Temple's bound with a proved gap for a 14-site piece of the square lattice in the Hubbard model

The sites, with one orbital each, lie on a square grid:

 1   2   3   4   5
 6   7       8   9  10
    11  12  13  14

The 17 nearest-neighbour bonds are 1–2–3–4–5, 6–7, 8–9–10, 11–12–13–14, 1–6, 2–7, 4–8, 5–9, 7–11, 8–13 and 9–14. The Hamiltonian is H = −t Σ hᵢⱼ + U Σ nᵢ↑nᵢ↓, where hᵢⱼ = Σσ (c†ᵢσ cⱼσ + h.c.) hops along a bond. Here t = 1 and U = 4, so energies are in units of t.

With five electrons and total spin 1/2, this finite lattice model has 19,110 multiplets, with energies E₀ ≤ E₁ ≤ …. We bound E₀ from both sides, using only products of the Hamiltonian with vectors.

Bounds are rounded outwards: lower ones (including Temple's ρ) down, and upper ones (the mean energies) up. Differences and percentages come from the printed numbers.

Temple's inequality says that a state with mean energy m and variance σ² gives E₀ ≥ m − σ²/(ρ − m), provided that m < ρ ≤ E₁. It follows from ⟨(H − E₀)(H − ρ)⟩ ≥ 0. A Ritz value for E₁ is an upper bound, so it can't serve as ρ. But the repulsion is positive, so no level Eⱼ falls as U grows, and at U = 0 all are known. The one-electron levels are ±2.6522, ±2.2583, ±1.6435, ±1.1530, ±0.8013, ±0.4398 and 0 (twice). Listing their occupations from the lowest up, the free doublets begin:

level | occupations | energy
E₀ | 221 | −11.4645
E₁ | 2201 | −10.9740
E₂ | 212 | −10.8497
E₃ | 22001 | −10.6223
E₄ | 122 | −10.4558
E₅–E₆ | 2111 | −10.3592
E₇ | 220001 | −10.2608
E₈–E₉ | 21101 | −10.0075
E₁₀–E₁₁ | 1211 | −9.9653
E₁₂ | 2102 | −9.8687

The free E₁ gives ρ = −10.974, but at U = 4 the best trial state has m = −10.372225, which is above it. So start from E₁₂ ≥ −9.869 and raise U in steps, with the start and the steps planned from the numerical low spectrum up to the final U. Eⱼ ≥ x means that at most j levels lie below x, so finding i of them in a window under x leaves at most j − i below the window, there and at all larger U. Residuals verify each value to 10⁻⁴ (0.9 s in all, without the planning).

U | known | eigenvalues found below that | conclusion
0.15 | E₁₂ ≥ −9.869 | −9.8899, −9.8947, −9.9303, −9.9447 | E₈ ≥ −9.945
0.65 | E₈ ≥ −9.945 | −9.9615, −10.0693, −10.1080, −10.1761 | E₄ ≥ −10.177
1 | E₄ ≥ −10.177 | −10.1973 | E₃ ≥ −10.198
1.8 | E₃ ≥ −10.198 | −10.2036 | E₂ ≥ −10.204
2.2 | E₂ ≥ −10.204 | −10.2114 | E₁ ≥ −10.212

So ρ = −10.212 is valid at U = 4, whereas such a chain from E₈ or E₁₀ is estimated to end near −10.27 or −10.26. The trial states are Lanczos vectors grown from the free ground doublet, which has Σ⟨nᵢ↑nᵢ↓⟩ = 0.0260 + 0.0735 + 0.0152 + 0.0334 + 0.0185 + 0.0255 + 0.0748 + 0.0448 + 0.0670 + 0.0016 + 0.0167 + 0.0094 + 0.0387 + 0.0175 = 0.4626, and so m ≈ −11.4645 + 4×0.4626. The tridiagonal matrix begins with −9.61, −1.49, 1.48, 2.31, 0.58 on its diagonal and 2.36, 3.35, 6.54, 4.66 beside it. Lehmann's bound is Temple's for the vector of the same Krylov space that makes it highest. Widths are shares of the 0.758 that m gains in all.

Lanczos steps | m ≥ E₀ | σ² | ρ − m | Temple | width | Lehmann | width
0 | −9.614 | 5.58 | −0.598 | no bound | – | no bound | –
1 | −10.251 | 0.762 | 0.039 | −29.8 | 2579% | −29.1 | 2487%
2 | −10.3223 | 0.283 | 0.1103 | −12.89 | 339% | −12.24 | 253%
3 | −10.354 | 0.0800 | 0.142 | −10.92 | 75% | −10.77 | 55%
4 | −10.3641 | 0.0380 | 0.1521 | −10.62 | 34% | −10.52 | 21%
6 | −10.370 | 0.00746 | 0.158 | −10.418 | 6.3% | −10.396 | 3.4%
8 | −10.3717 | 0.00186 | 0.1597 | −10.384 | 1.6% | −10.3776 | 0.78%
10 | −10.37207 | 0.000398 | 0.16007 | −10.3746 | 0.33% | −10.3734 | 0.18%
12 | −10.372154 | 0.000184 | 0.160154 | −10.3734 | 0.16% | −10.37257 | 0.055%
15 | −10.372208 | 0.000059 | 0.160208 | −10.37258 | 0.049% | −10.37232 | 0.015%
20 | −10.372225 | 0.0000037 | 0.160225 | −10.372249 | 0.0032% | −10.372235 | 0.0013%

Taking E₀ ≈ −10.372225, after four steps the upper bound is off by 0.0081 and Temple's by 0.25. The inequality allows the admixed states to sit at ρ, 0.160 above E₀, while their typical excitation energy σ²/(m − E₀) is 0.0380/0.0081 ≈ 4.7. The numerical E₁ ≈ −9.892 in place of ρ would narrow Temple's last bracket by a factor of 3.00. Temple's last bound is −10.372249, and Lehmann's best gives −10.372235 ≤ E₀ ≤ −10.372225. This doublet is nondegenerate, with the next at least 0.160225 higher.